Rotating before bounding: the XXZ model on an open chain of four sites

Each site has a spin ½ with Pauli matrices X, Y, Z, and a string is a product of these. Enclose the lowest eigenvalue E₀ of
  (a) H = X₁X₂ + Y₁Y₂ + X₂X₃ + Y₂Y₃ + X₃X₄ + Y₃Y₄ + 2Z₁Z₂ + 2Z₂Z₃ + 2Z₃Z₄
  (b) H = −4X₁X₂ − 4Y₁Y₂ − 4X₂X₃ − 4Y₂Y₃ − 4X₃X₄ − 4Y₃Y₄ + Z₁Z₂ − Z₂Z₃ + Z₃Z₄
  (c) H = −X₁X₂ − Y₁Y₂ − X₂X₃ − Y₂Y₃ − X₃X₄ − Y₃Y₄ + 3Z₁Z₂ + 3Z₂Z₃ + 3Z₃Z₄

Bounds, including intermediate ones, are rounded outwards (lower ones down, upper ones up). Percentages come from the rounded numbers as printed.

(a) A sum Σ aP of mutually anticommuting strings squares to Σ a², so it is at least −√(Σ a²). Splitting the terms into such groups,
  2Z₁Z₂ + X₂X₃ ≥ −√(4 + 1) = −√5
  2Z₂Z₃ + X₃X₄ ≥ −√(4 + 1) = −√5
  Y₂Y₃ + 2Z₃Z₄ ≥ −√(1 + 4) = −√5
  X₁X₂ + Y₁Y₂ + Y₃Y₄ ≥ −3 (term by term)
and E₀ ≥ −3 − 3√5 ≥ −9.7083.

A unitary U = exp(iθG/2) keeps the spectrum but changes this bound, so G and θ can be chosen to improve it. A string P that anticommutes with G becomes U†PU = cP + i·sPG, where c = cos θ and s = sin θ. G = Y₁X₂Z₃ with c = 0.96, s = 0.28 sends
  X₁X₂ → 0.96X₁X₂ − 0.28Z₁Z₃, Y₁Y₂ → 0.96Y₁Y₂ + 0.28Z₂Z₃, X₂X₃ → 0.96X₂X₃ + 0.28Y₁Y₃, X₃X₄ → 0.96X₃X₄ + 0.28Y₁X₂Y₃X₄, Y₃Y₄ → 0.96Y₃Y₄ − 0.28Y₁X₂X₃Y₄, 2Z₂Z₃ → 1.92Z₂Z₃ − 0.56Y₁Y₂
and gives H′ = 0.96X₁X₂ − 0.28Z₁Z₃ + 0.4Y₁Y₂ + 2.2Z₂Z₃ + 0.96X₂X₃ + 0.28Y₁Y₃ + Y₂Y₃ + 0.96X₃X₄ + 0.28Y₁X₂Y₃X₄ + 0.96Y₃Y₄ − 0.28Y₁X₂X₃Y₄ + 2Z₁Z₂ + 2Z₃Z₄.

Grouping again,
  0.96X₁X₂ − 0.28Z₁Z₃ ≥ −1
  2Z₁Z₂ + 0.96X₂X₃ ≥ −2.219
  0.4Y₁Y₂ − 0.28Y₁X₂X₃Y₄ ≥ −0.489
  2.2Z₂Z₃ + 0.28Y₁Y₃ + 0.96X₃X₄ ≥ −2.417
  Y₂Y₃ + 2Z₃Z₄ ≥ −2.237
  0.28Y₁X₂Y₃X₄ + 0.96Y₃Y₄ ≥ −1
so E₀ ≥ −9.362.

For an upper bound, use the original H and take these blocks side by side (unnormalized, with Z = 1 on ↑):
  |↑↓⟩ − |↓↑⟩ on sites 1 and 2, with ⟨X₂⟩ = ⟨Y₂⟩ = ⟨Z₂⟩ = 0, ⟨X₁X₂⟩ = ⟨Y₁Y₂⟩ = ⟨Z₁Z₂⟩ = −1
  |↑↓⟩ − |↓↑⟩ on sites 3 and 4, with ⟨X₃⟩ = ⟨Y₃⟩ = ⟨Z₃⟩ = 0, ⟨X₃X₄⟩ = ⟨Y₃Y₄⟩ = ⟨Z₃Z₄⟩ = −1
A term's mean is the product of its parts' means in the blocks. This gives ⟨H⟩ = −1 − 1 − 1 − 1 + 2·(−1) + 2·(−1) = −8.

Hence −9.362 ≤ E₀ ≤ −8, a gap of 17% of the trial energy's depth below the spectrum's mean (at 0). Numerically (uncertified) E₀ ≈ −8.7446, so the upper bound has 55% of the slack.

(b) Grouping the terms,
  −4Y₁Y₂ − 4X₂X₃ ≥ −√(16 + 16) = −4√2
  −Z₂Z₃ − 4Y₃Y₄ ≥ −√(1 + 16) = −√17
  −4Y₂Y₃ − 4X₃X₄ ≥ −√(16 + 16) = −4√2
  −4X₁X₂ + Z₁Z₂ + Z₃Z₄ ≥ −6 (term by term)
and E₀ ≥ −6 − 8√2 − √17 ≥ −21.4369.

G = Y₁Z₂X₃ with c = 0.6, s = 0.8 sends
  −4Y₁Y₂ → −2.4Y₁Y₂ + 3.2X₂X₃, −4X₂X₃ → −2.4X₂X₃ − 3.2Y₁Y₂, −4Y₃Y₄ → −2.4Y₃Y₄ − 3.2Y₁Z₂Z₃Y₄, Z₁Z₂ → 0.6Z₁Z₂ + 0.8X₁X₃, −Z₂Z₃ → −0.6Z₂Z₃ + 0.8Y₁Y₃, Z₃Z₄ → 0.6Z₃Z₄ − 0.8Y₁Z₂Y₃Z₄
and gives H′ = −4X₁X₂ − 5.6Y₁Y₂ + 0.8X₂X₃ − 4Y₂Y₃ − 4X₃X₄ − 2.4Y₃Y₄ − 3.2Y₁Z₂Z₃Y₄ + 0.6Z₁Z₂ + 0.8X₁X₃ − 0.6Z₂Z₃ + 0.8Y₁Y₃ + 0.6Z₃Z₄ − 0.8Y₁Z₂Y₃Z₄.

Grouping again,
  −4X₁X₂ − 0.6Z₂Z₃ + 0.8Y₁Y₃ ≥ −4.124
  0.6Z₁Z₂ + 0.8X₁X₃ ≥ −1
  −5.6Y₁Y₂ − 3.2Y₁Z₂Z₃Y₄ ≥ −6.45
  0.8X₂X₃ − 2.4Y₃Y₄ ≥ −2.53
  −4Y₂Y₃ − 4X₃X₄ ≥ −5.657
  0.6Z₃Z₄ − 0.8Y₁Z₂Y₃Z₄ ≥ −1
so E₀ ≥ −20.761.

For an upper bound, use the original H and start from the state with X₁X₂ = Y₁Y₂ = X₃X₄ = Y₃Y₄ = 1. Apply U in turn for
  G = Y₁Z₂X₃, c₁ = 12/13, s₁ = 5/13
  G = Y₂Z₃X₄, c₂ = 12/13, s₂ = −5/13
Only products of the fixed strings have nonzero means in the starting state, so ⟨X₁X₂⟩ = ⟨X₃X₄⟩ = c₂ = 12/13, ⟨Y₁Y₂⟩ = ⟨Y₃Y₄⟩ = c₁ = 12/13, ⟨X₂X₃⟩ = s₁ = 5/13, ⟨Y₂Y₃⟩ = −s₂ = 5/13, ⟨Z₁Z₂⟩ = ⟨Z₃Z₄⟩ = −c₁c₂ = −144/169, ⟨Z₂Z₃⟩ = s₁s₂ = −25/169. This gives ⟨H⟩ = −4·(12/13) − 4·(12/13) − 4·(5/13) − 4·(5/13) − 4·(12/13) − 4·(12/13) − 144/169 + 25/169 − 144/169 = −3279/169 ≤ −19.4023.

Hence −20.761 ≤ E₀ ≤ −19.4023, a gap of 7.0% of the trial energy's depth below the spectrum's mean (at 0). Numerically E₀ ≈ −19.4322, so the lower bound has 98% of the slack.

(c) Grouping the terms,
  3Z₁Z₂ − X₂X₃ ≥ −√(9 + 1) = −√10
  3Z₂Z₃ − X₃X₄ ≥ −√(9 + 1) = −√10
  −Y₂Y₃ + 3Z₃Z₄ ≥ −√(1 + 9) = −√10
  −X₁X₂ − Y₁Y₂ − Y₃Y₄ ≥ −3 (term by term)
and E₀ ≥ −3 − 3√10 ≥ −12.4869.

G = Y₁X₂Z₃ with c = 0.96, s = −0.28 sends
  −X₁X₂ → −0.96X₁X₂ − 0.28Z₁Z₃, −Y₁Y₂ → −0.96Y₁Y₂ + 0.28Z₂Z₃, −X₂X₃ → −0.96X₂X₃ + 0.28Y₁Y₃, −X₃X₄ → −0.96X₃X₄ + 0.28Y₁X₂Y₃X₄, −Y₃Y₄ → −0.96Y₃Y₄ − 0.28Y₁X₂X₃Y₄, 3Z₂Z₃ → 2.88Z₂Z₃ + 0.84Y₁Y₂
and gives H′ = −0.96X₁X₂ − 0.28Z₁Z₃ − 0.12Y₁Y₂ + 3.16Z₂Z₃ − 0.96X₂X₃ + 0.28Y₁Y₃ − Y₂Y₃ − 0.96X₃X₄ + 0.28Y₁X₂Y₃X₄ − 0.96Y₃Y₄ − 0.28Y₁X₂X₃Y₄ + 3Z₁Z₂ + 3Z₃Z₄.

Grouping again,
  −0.96X₁X₂ − 0.28Z₁Z₃ ≥ −1
  3Z₁Z₂ − Y₂Y₃ ≥ −3.163
  −0.12Y₁Y₂ + 0.28Y₁X₂Y₃X₄ ≥ −0.305
  −0.96X₂X₃ + 3Z₃Z₄ ≥ −3.15
  3.16Z₂Z₃ + 0.28Y₁Y₃ − 0.96X₃X₄ ≥ −3.315
  −0.28Y₁X₂X₃Y₄ − 0.96Y₃Y₄ ≥ −1
so E₀ ≥ −11.933.

For an upper bound, use the original H and take these blocks side by side:
  |↑↓⟩ + 3|↓↑⟩ on sites 1 and 2, with ⟨X₂⟩ = ⟨Y₂⟩ = 0, ⟨Z₂⟩ = 4/5, ⟨X₁X₂⟩ = ⟨Y₁Y₂⟩ = 3/5, ⟨Z₁Z₂⟩ = −1
  |↑↓⟩ + 3|↓↑⟩ on sites 3 and 4, with ⟨X₃⟩ = ⟨Y₃⟩ = 0, ⟨Z₃⟩ = −4/5, ⟨X₃X₄⟩ = ⟨Y₃Y₄⟩ = 3/5, ⟨Z₃Z₄⟩ = −1
This gives ⟨H⟩ = −3/5 − 3/5 − 3/5 − 3/5 + 3·(−1) + 3·(4/5)·(−4/5) + 3·(−1) = −10.32.

Hence −11.933 ≤ E₀ ≤ −10.32, a gap of 16% of the trial energy's depth below the spectrum's mean (at 0). Numerically E₀ ≈ −11.2262, so the upper bound has 56% of the slack.